Vibrational levels v = 0 to 6 of ¹⁰B²⁸Si

The ⁴Σ⁻ state of ¹⁰B²⁸Si, not rotating and with electron spin ignored, is modelled in cm⁻¹ on the whole line by

H = −5.853 d²/dx² + V, V = 25160y² − 200y³ + 100y⁴ + 1900y⁵ + 2200y⁶, y = 1 − e⁻ˣ < 1.

Here x = 1.6(r − 1.92) for a bond length r in Å, and the reduced mass 7.3738 u gives the kinetic coefficient K = 5.853. V was fitted to CCSD(T)/def2-TZVPP energies from 1.66 to 2.37 Å (rms error 0.8 cm⁻¹ about its unrounded minimum) and made to keep a single well outside that range; the rounded numbers define H.

Enclose the eigenvalues E₀ < … < E₆. Could a single Morse curve have these 7 levels? All claims are about this model, not about experiment.

Bounds, including derived ones and any figure marked "at least", are rounded outwards (lower ones down, upper ones up). Unless stated otherwise, widths and differences come from the printed numbers.

A lower bound on E₆ from a trial function needs one on E₇ first. The Morse curve M = 25200y² − 5 lies under V, since V − M ≈ 5 − 40y² − 200y³ + 100y⁴ + 1900y⁵ + 2200y⁶ is never negative for y ≤ 1 (Sturm's theorem). Its levels, 768.1031(v + ½) − 5.853(v + ½)² − 5, are lower bounds by the min–max principle: E₀ ≥ 377.5, E₁ ≥ 1133.9, E₂ ≥ 1878.6, E₃ ≥ 2611.6, E₄ ≥ 3332.9, E₅ ≥ 4042.5, E₆ ≥ 4740.3 and E₇ ≥ 5426.5.

As trial functions take φ_v = exp(−(65.21 − v)x − 65.7e⁻ˣ) L_v^(130.42 − 2v)(131.4e⁻ˣ), with L a Laguerre polynomial. They are the eigenfunctions of a Morse curve close to 25264(y + 0.000152)², and their mean energies ε and variances σ² are rational. Kato's inequalities, ε − σ²/(β − ε) ≤ E_v ≤ ε + σ²/(ε − α) for E_(v−1) ≤ α < ε < β ≤ E_(v+1), pass each level's best bound so far to its neighbour. Going down, the first step is 4749.27905 − 41.435/(5426.5 − 4749.27905) for E₆. Going up from E₀ ≤ 382.3016, the first step is 1138.14847 + 6.156/755.84687 for E₁.

v | ε | σ² | lower | upper
0 | 382.30154 | 1.922 | 382.2989 | 382.3016
1 | 1138.14847 | 6.156 | 1138.1402 | 1138.1567
2 | 1882.53334 | 11.496 | 1882.5176 | 1882.5488
3 | 2615.65459 | 14.532 | 2615.6344 | 2615.6745
4 | 3337.70113 | 14.734 | 3337.6804 | 3337.7216
5 | 4048.85251 | 18.251 | 4048.8264 | 4048.8782
6 | 4749.27905 | 41.435 | 4749.2178 | 4749.3383

Lehmann's method uses all functions at once: if (H − λ)(H − 5426.5) is negative on a j-dimensional space, at least j levels lie between λ and 5426.5, and as at most 7 lie below that, E_(7−j) > λ. Take exp(−(59.21 + k)x − 65.7e⁻ˣ) for k = 0, …, N − 1, which span φ₀ to φ₆ at N = 7. With Ritz values from above, the widths for some of the levels, in parts per million of the fundamental (755.8 cm⁻¹), are as follows. The first row is the table above, and the others are taken before rounding. Only the first row's time includes optimizing the exponents.

functions | E₀ | E₁ | E₃ | E₄ | E₅ | E₆ | time
one each | 3.6 | 22 | 53 | 55 | 69 | 160 | 700 ms
N = 7 | <0.001 | 0.0020 | 0.018 | 4.6 | 14 | 74 | 10 ms
N = 11 | <0.001 | <0.001 | <0.001 | 0.011 | 0.13 | 15 | 10 ms
N = 15 | <0.001 | <0.001 | <0.001 | <0.001 | <0.001 | <0.001 | 20 ms

For v = 4, ε is provably below E_v (by 0.0013), so the mean alone would have been a false upper bound. The best of these enclosures for ¹⁰B²⁸Si, rounded outwards, are:

v | E_v | E_v − 2E_(v−1) + E_(v−2)
0 | [382.29954, 382.29955] | –
1 | [1138.14447, 1138.14448] | –
2 | [1882.53007, 1882.53008] | [−11.45935, −11.45931]
3 | [2615.65421, 2615.65422] | [−11.26148, −11.26144]
4 | [3337.70246, 3337.70247] | [−11.07591, −11.07587]
5 | [4048.84821, 4048.84822] | [−10.90252, −10.90248]
6 | [4749.25280, 4749.25281] | [−10.74118, −10.74114]

A Morse spectrum has equal second differences, so these levels are not one. Extrapolating it from the lowest three gives 15E₂ − 24E₁ + 10E₀ for v = 6. That lies in [4745.47893, 4745.47942], and is too low by at least 3.7 cm⁻¹.

Gaps and ratios use the printed bounds unless stated. Intermediate decimals and uncertified values are each rounded from full precision.